Entropy of the two-species Widom–Rowlinson gas on a two-dimensional net with coordination 3, 4 and 5

The infinite net has sites A, B and C in each cell (x,y). The bonds are A–B(−1,0), A–C, A–C(0,−1), B–B(0,1), B–C, B–C(0,−1) and their translates, where a bare letter means cell 0. Each site is empty (0, with n = 0) or holds a particle a or b (n = 1). cᵢⱼ is 1 for two particles of different species and otherwise 0. The Boltzmann weight has a factor (1 − cᵢⱼ) for each bond. Z sums these weights on a box of N sites with free boundaries. Bound p = lim (ln Z)/N, the entropy per site.

Bounds are rounded outwards (lower ones down, upper ones up). Gaps and percentages come from the printed numbers.

Give the states 0, a, b independent probabilities (1/2, 1/2, 0) on every site, which breaks no exclusion. No state has an entropy above p, so p ≥ 0.6931.

Order the sites by y, then x, then letter, and write the weight as a product of one factor W per site, which depends on that site and on a few earlier ones, its shield. Summing over the last site turns its W into a number R(shield), and so on backwards, so each site multiplies Z by between min R and max R. Moving a positive factor from some sites in one W to their translates in another leaves p unchanged, and can make R more even. Each site is numbered 0, and its shield 1, 2, … is the first k of its list.
A: B(−1,0), C(0,−1), B(0,−1), C(1,−1), C(−1,0), B(1,−1), C(2,−1), C(−2,0)
B: C(0,−1), B(0,−1), A, C(1,−1), C(−1,0), B(−1,0), B(1,−1), C(2,−1)
C: B, A, C(−1,0), B(−1,0), C(1,−1), B(1,−1), C(2,−1), C(−2,0)
Shield states are listed up to permuting the species. States that break an exclusion within the shield cannot occur, and are left out.

With nothing moved, only the sites that interact with site 0 matter.
A: W = (1 − c₀₁)(1 − c₀₂), so R(00) = 3, R(0a) = R(a0) = R(aa) = 2, R(ab) = 1.
B: With the exclusion already obeyed on 1–2, W = (1 − c₀₁)(1 − c₀₂), so R(00) = 3, R(0a) = R(a0) = R(aa) = 2.
C: W = (1 − c₀₁)(1 − c₀₂), so R(00) = 3, R(0a) = R(a0) = R(aa) = 2, R(ab) = 1.
Hence 1 × 2 × 1 ≤ e^(3p) ≤ 3 × 3 × 3, and 0.231 ≤ p ≤ 1.099.

At k = 2, move factors from 2 of A to 0 of C; 2 of B to 0 of B; 1 of B to 0 of C; 2 of C to 0 of A and 1,2 of B to 0,1 of C.
A: W = (1 − c₀₁)(1 − c₀₂) · (5/3)^(−n₀ + n₂), so R(00) = 1 + 2×3/5 = 11/5, R(0a) = R(aa) = 5/3 + 1 = 8/3, R(a0) = 1 + 3/5 = 8/5, R(ab) = 5/3.
B: With the exclusion already obeyed on 1–2, W = (1 − c₀₁)(1 − c₀₂) · (5/7)^(n₀ − n₁ + n₁n₂ − n₂), so R(00) = 1 + 2×5/7 = 17/7, R(0a) = R(a0) = R(aa) = 7/5 + 1 = 12/5.
C: W = (1 − c₀₁)(1 − c₀₂) · (3/5)^(n₀ − n₂) · (5/7)^(n₀ − n₀n₁), so R(00) = 1 + 2×3/7 = 13/7, R(0a) = 5/3 + 5/7 = 50/21, R(a0) = 1 + 3/5 = 8/5, R(aa) = 5/3 + 1 = 8/3, R(ab) = 5/3.
Hence 8/5 × 12/5 × 8/5 ≤ e^(3p) ≤ 8/3 × 17/7 × 8/3, and 0.605 ≤ p ≤ 0.950.

At k = 3, move factors from 1 of A to 0 of B; 2 of B to 0 of B; 2 of C to 0 of A; 1 of C to 0 of B and 1,2 of C to 0,3 of B.
A: With the exclusion already obeyed on 2–3, W = (1 − c₀₁)(1 − c₀₂) · (3/2)^(−n₀ + n₁), so R(000) = R(00a) = 1 + 2×2/3 = 7/3, R(0a0) = R(0aa) = 1 + 2/3 = 5/3, R(ab0) = R(abb) = 3/2, and otherwise R = 5/2.
B: With the exclusion already obeyed on 1–2 and 1–3, W = (1 − c₀₁)(1 − c₀₂) · (2/3)^(2n₀ − n₀n₃) · (5/6)^(n₀ − n₂) · (1/2)^c₀₃, so R(000) = 47/27, R(00a) = 11/6, R(0a0) = R(aa0) = 74/45, R(0aa) = R(aaa) = 6/5 + 2/3 = 28/15, R(0ab) = 23/15, R(a00) = 1 + 10/27 = 37/27, R(a0a) = 14/9.
C: W = (1 − c₀₁)(1 − c₀₂) · (3/2)^(n₁ − n₁n₂ + n₂) · 2^c₁₂, and R = 3 always.
Hence 3/2 × 37/27 × 3 ≤ e^(3p) ≤ 5/2 × 28/15 × 3, and 0.606 ≤ p ≤ 0.880.

Next, arbitrary moved factors are optimized for each side separately, the lower one by a local search. The upper bound is then the Markov entropy decomposition, which replaces the entropy per site by that of a site given its shield. Gaps are relative to Δ ≈ 0.773, the midpoint of the best bounds.
k | shield states | p ≥ | p ≤ | gap/Δ | time
2 | 14 | 0.723 | 0.849 | 16% | 0.1 s
3 | 34 | 0.740 | 0.815 | 9.7% | 0.1 s
4 | 84 | 0.762 | 0.783 | 2.7% | 0.2 s
5 | 228 | 0.767 | 0.780 | 1.7% | 0.4 s
6 | 500 | 0.7686 | 0.7777 | 1.2% | 1 s
7 | 1,398 | 0.7708 | 0.7754 | 0.60% | 8 s
8 | 4,191 | 0.7721 | 0.7743 | 0.28% | 23 s

Adding C(1,−1) for A, C(1,−1) for B and B(−1,0) for C at k = 4 divides the gap by 3.6, while adding B(1,−1) for A, B(−1,0) for B and B(1,−1) for C at k = 6 removes 30% of it. The Bethe approximation, 0.7612, lies 1.4% of Δ below the best lower bound. At k = 6, the upper bound is 1.099 with nothing moved, 0.8814 with one-site factors, 0.7852 with pairs, 0.7785 with triples and 0.7777 with four-site factors, as with all factors.

The local distribution that attains the k = 8 upper bound has, uncertified, ⟨nᵢ⟩ = 0.436, against 0.500 in the product state. With an added weight w^(nᵢ) for each site, the bounds on p are these.
w | product state ≥ | k = 6 ≥ | k = 6 ≤
4/5 | 0.587 | 0.6781 | 0.6838
7/8 | 0.628 | 0.7135 | 0.7204
10/11 | 0.646 | 0.7290 | 0.7365
1 | 0.693 | 0.7686 | 0.7777
11/10 | 0.741 | 0.809 | 0.821
8/7 | 0.761 | 0.826 | 0.839
5/4 | 0.810 | 0.866 | 0.882